Ground-state bootstrap of three planar rotors with cosine coupling

The angles φⱼ have period 2π, and nⱼ = −i ∂/∂φⱼ has no cut-off. H = n₁² + n₂² + n₃² + V, with
  V = 4 cos(φ₁ − φ₃) + 4 cos(φ₂ − φ₃) − cos 3φ₁ − cos 3φ₂ − cos 3φ₃.
Bound the ground energy E₀ on both sides.

Bounds are rounded outwards (lower ones down, upper ones up). Gaps and growth factors come from the printed numbers.

The ground state is invariant under (φ₁, φ₂, φ₃) → (−φ₁, −φ₂, −φ₃) and (φ₁, φ₂) → (φ₂, φ₁). For an angle θ, write i[H, θ] = 2κm with [θ, m] = i, and V′ = i[m, V]. The stationarity of m sin tθ is the recursion 2κt⟨m cos tθ m⟩ = ⟨V′ sin tθ⟩ − ½κt³⟨cos tθ⟩. For instance, at t = 1:
  θ = 3φ₁: κ = 9, m = (1/3)n₁, V′ = (−4 sin(φ₁ − φ₃) + 3 sin 3φ₁)/3
    ⟨m cos θ m⟩ = (3 − 27⟨cos 3φ₁⟩ − 4⟨cos(2φ₁ + φ₃)⟩ + 4⟨cos(4φ₁ − φ₃)⟩ − 3⟨cos 6φ₁⟩)/108
  θ = φ₁ − φ₃: κ = 2, m = 0.5n₁ − 0.5n₃, V′ = −4 sin(φ₁ − φ₃) − 2 sin(φ₂ − φ₃) + 1.5 sin 3φ₁ − 1.5 sin 3φ₃
    ⟨m cos θ m⟩ = (−8 − 4⟨cos(φ₁ − φ₃)⟩ − 4⟨cos(φ₁ − φ₂)⟩ + 3⟨cos(2φ₁ + φ₃)⟩ + 3⟨cos(φ₁ + 2φ₃)⟩ + 8⟨cos(2φ₁ − 2φ₃)⟩ + 4⟨cos(φ₁ + φ₂ − 2φ₃)⟩ − 3⟨cos(4φ₁ − φ₃)⟩ − 3⟨cos(φ₁ − 4φ₃)⟩)/16
  θ = 3φ₃: κ = 9, m = (1/3)n₃, V′ = (4 sin(φ₁ − φ₃) + 4 sin(φ₂ − φ₃) + 3 sin 3φ₃)/3
    ⟨m cos θ m⟩ = (3 − 4⟨cos(φ₁ + 2φ₃)⟩ − 4⟨cos(φ₂ + 2φ₃)⟩ − 27⟨cos 3φ₃⟩ + 4⟨cos(φ₁ − 4φ₃)⟩ + 4⟨cos(φ₂ − 4φ₃)⟩ − 3⟨cos 6φ₃⟩)/108

For a real periodic F, H is the local energy ε = (H exp F)/exp F plus a positive form in the operators ∂ⱼ − ∂ⱼF. Take
  F = −0.7 cos(φ₁ − φ₃) − 0.7 cos(φ₂ − φ₃) + 0.09 cos 3φ₁ + 0.09 cos 3φ₂ + 0.07 cos 3φ₃
  ∂₁F = 0.7 sin(φ₁ − φ₃) − 0.27 sin 3φ₁
  ∂₂F = 0.7 sin(φ₂ − φ₃) − 0.27 sin 3φ₂
  ∂₃F = −0.7 sin(φ₁ − φ₃) − 0.7 sin(φ₂ − φ₃) − 0.21 sin 3φ₃
  ε = −1.07495 + 2.6 cos(φ₁ − φ₃) − 0.49 cos(φ₁ − φ₂) + 2.6 cos(φ₂ − φ₃) − 0.19 cos 3φ₁ + 0.189 cos(2φ₁ + φ₃) + 0.147 cos(φ₁ + 2φ₃) − 0.19 cos 3φ₂ + 0.189 cos(2φ₂ + φ₃) + 0.147 cos(φ₂ + 2φ₃) − 0.37 cos 3φ₃ + 0.49 cos(2φ₁ − 2φ₃) + 0.49 cos(φ₁ + φ₂ − 2φ₃) + 0.49 cos(2φ₂ − 2φ₃) − 0.189 cos(4φ₁ − φ₃) − 0.147 cos(φ₁ − 4φ₃) − 0.189 cos(4φ₂ − φ₃) − 0.147 cos(φ₂ − 4φ₃) + 0.03645 cos 6φ₁ + 0.03645 cos 6φ₂ + 0.02205 cos 6φ₃
A sum of squares proves ε ≥ −5.6, so E₀ ≥ −5.6.

At level L, an operator O combines products of up to L of V's exponentials, and of up to L − 1 with one nⱼ. Every state has ⟨O†O⟩ ≥ 0, and the ground state is stationary and has ⟨O†[H, O]⟩ ≥ 0 too. The least and greatest ⟨H⟩ that they allow bound E₀, by exactly checked semidefinite duals. The gap is from the lower bound to the best trial energy, relative to the energy gained from V, −E₀ ≈ 4.54.

L | operators | lower, from ⟨O†O⟩ alone | lower | upper | gap | seconds
1 | 14 | −5.75 | −5.30 | none | 0.17 | 0.1
2 | 94 | −4.561 | −4.551 | 1.65 | 0.0024 | 13

Trial states give E₀ ≤ −3.77 (a product state) and E₀ ≤ −4.540 (all |nⱼ| ≤ 9). With constraints left out at level 2:

restriction | lower | distance from the best trial energy grows by
⟨O†[H, O]⟩ ≥ 0 only at level 1, stationarity kept | −4.558 | ×1.6
no product of two exponentials | −4.76 | ×20
no new operator uses φ₁ − φ₃ or φ₂ − φ₃ | −4.90 | ×33

The constraints bound other means too. The last two columns are uncertified.

mean of | certified at level 2, with ⟨H⟩ ≤ the trial energy | an optimum of ⟨O†O⟩ ≥ 0 at level 1 | product state
cos(φ₁ − φ₃) | [−0.756, −0.745] | −0.78 | −0.70
cos 3φ₁ | [0.101, 0.134] | 0.40 | 0.27
cos 3φ₃ | [0.046, 0.090] | 0.44 | −0.17
n₁² | [0.503, 0.550] | 0.52 | 0.77

Second-order perturbation theory gives −8.17, which is provably too low. The harmonic approximation min V + ½Σω, with min V ≈ −9.254 and ω ≈ 2.97, 4.80, 5.55, gives −2.594, which is provably too high.